Ground-state bootstrap of coupled anharmonic modes

On the whole of ℝ², with ħ = 1, H = ½(p_x² + p_y²) + V and
  V = x² + 0.5x⁴ − 0.5y² + 0.1y⁴ + 0.1xy³.
Bound the ground energy E₀ on both sides.

Bounds, including derived ones, are rounded outwards (lower ones down, upper ones up). Widths, growth factors and percentages come from the printed numbers, and keep two significant digits.

The ground state is invariant under (x, y) → (−x, −y). The partial derivatives of V are
  V_x = 2x³ + 0.1y³ + 2x
  V_y = 0.3xy² + 0.4y³ − y
Stationarity, ⟨[H, O]⟩ = 0, gives
  O = xp_x: ⟨p_x²⟩ = 2⟨x⁴⟩ + 0.1⟨xy³⟩ + 2⟨x²⟩
  O = yp_y: ⟨p_y²⟩ = 0.3⟨xy³⟩ + 0.4⟨y⁴⟩ − ⟨y²⟩
  O = xp_y − yp_x: −2⟨x³y⟩ + 0.3⟨x²y²⟩ + 0.4⟨xy³⟩ − 0.1⟨y⁴⟩ − 3⟨xy⟩ = 0
So E₀ = ⟨ε⟩, with ε = 1.5x⁴ + 0.3xy³ + 0.3y⁴ + 2x² − y².

Every state has ⟨O†O⟩ ≥ 0, and the ground state also has ⟨O†[H, O]⟩ ≥ 0, as O cannot lower its energy. For O = ∂_x + W, with a polynomial W, these are ⟨P⟩ ≥ 0 and ⟨N⟩ ≥ 0, where
  P = xV_x + W² − W_x, N = ½V_xx − 2WV_x + 0.5|∇W|², and likewise in the other variables.

From below:
  O = ∂_x + 1.6x + 0.2y: P₁ = 2x⁴ + 0.1xy³ + 4.56x² + 0.64xy + 0.04y² − 1.6
  O = ∂_y + 0.2x + 0.2y: P₂ = 0.3xy³ + 0.4y⁴ + 0.04x² + 0.08xy − 0.96y² − 0.2
  ε − 0.5P₁ − 0.5P₂ = 0.5x⁴ + 0.1xy³ + 0.1y⁴ − 0.3x² − 0.36xy − 0.54y² + 0.9
This equals 0 + vᵀGv, where the positive pivots of G's Gaussian elimination show that it is a sum of squares:
  v = (y², xy, x², 1), G = [0.1, 0.05, −0.03, −0.27; 0.05, 0.06, 0, −0.18; −0.03, 0, 0.5, −0.15; −0.27, −0.18, −0.15, 0.9], pivots ≈ 0.10, 0.035, 0.48, 0.021
Hence E₀ ≥ 0.

From above:
  O = ∂_x + 2.12x − 0.06y: N₃ = −8.48x⁴ + 0.24x³y − 0.424xy³ + 0.012y⁴ − 5.48x² + 0.24xy + 3.249
  O = ∂_y − 0.06x + 0.931y: N₄ = 0.036x²y² − 0.5106xy³ − 0.7448y⁴ + 0.18xy + 2.462y² − 0.0648195
  −ε − 0.28N₃ − 0.42N₄ = 0.8744x⁴ − 0.0672x³y − 0.01512x²y² + 0.033172xy³ + 0.009456y⁴ − 0.4656x² − 0.1428xy − 0.03404y² − 0.88249581
This equals −1.07 + vᵀGv:
  v = (y², xy, x², 1), G = [0.009456, 0.016586, −0.04, −0.01702; 0.016586, 0.06488, −0.0336, −0.0714; −0.04, −0.0336, 0.8744, −0.2328; −0.01702, −0.0714, −0.2328, 0.18750419], pivots ≈ 0.0095, 0.036, 0.67, 0.0056
Hence E₀ ≤ 1.07.

Give weight 1 to x and y and weight 2 to each momentum. Both conditions, for all O up to a total weight, and stationarity, for products of two such O, form a semidefinite program in the moments. Its least and greatest ⟨H⟩ bound E₀, and its duals are checked exactly. The width between the bounds is relative to the zero-point energy, E₀ − min V ≈ 1.34.

constraints | free moments | lower | upper | width | seconds
⟨V⟩ with position moments only | 8 | −0.6696 | none | — | 0.02
weight 2, without ⟨O†[H, O]⟩ ≥ 0 | 7 | 0.13 | none | — | 0.02
weight 2 (8 operators) | 7 | 0.13 | 0.92 | 0.59 | 0.05
weight 3 (16 operators) | 15 | 0.635 | 0.79 | 0.12 | 0.08
weight 4 (30 operators) | 24 | 0.66502 | 0.723 | 0.043 | 0.2
weight 5 (50 operators) | 39 | 0.6654481 | 0.66575 | 2.3×10⁻⁴ | 0.8
weight 6 (80 operators) | 55 | 0.66545636 | 0.66545752 | 8.7×10⁻⁷ | 3
weight 7 (120 operators) | 79 | 0.66545657 | 0.66545659 | 1.5×10⁻⁸ | 15

Trial states give E₀ ≤ 0.685 (Hartree product) and E₀ ≤ 0.66545659 (44 oscillator states a variable). The bootstrap's upper bound passes the first at weight 5.

With constraints left out at weight 5, each bound's distance from the opposite end of the best interval, [0.66545657, 0.66545659], grows by the factor in brackets:

restriction | lower | upper
momenta appear in no product | 0.623 (×5000) | 0.82 (×530)
⟨O†[H, O]⟩ ≥ 0 only to weight 4, stationarity kept | 0.66502 (×51) | 0.723 (×200)
⟨O†O⟩ only to weight 4 | 0.665392 (×7.6) | 0.6741 (×29)
no O of weight 5 acts on x | 0.665383 (×8.7) | 0.679 (×46)
no O of weight 5 acts on y | 0.66502 (×51) | 0.722 (×190)

The same constraints bound other means. The further columns are uncertified.

mean of | certified at weight 5 | a loose optimum at weight 2, without ⟨O†[H, O]⟩ ≥ 0 | Hartree product state
x² | [0.27633, 0.27635] | 0.3409 | 0.27
y² | [1.57832, 1.57922] | 2.83 | 1.47
xy | [−0.11681, −0.11669] | −0.27 | 0 within 10⁻⁴
x⁴ | [0.21573, 0.21576] | 0.1163 | 0.20
p_x² | [0.94179, 0.94180] | 0.79 | 0.94

The loose optimum has ⟨x⁴⟩/⟨x²⟩² = 1.00, while the true ratio is in [2.824, 2.826]. A Gaussian with variances 0.26 and 1 gives E₀ ≤ 0.768, above the best upper bound by 7.7% of the zero-point energy. The harmonic approximation min V + ½Σω, with min V ≈ −0.670 and ω ≈ 1.17, 1.74, gives 0.785, which is provably too high.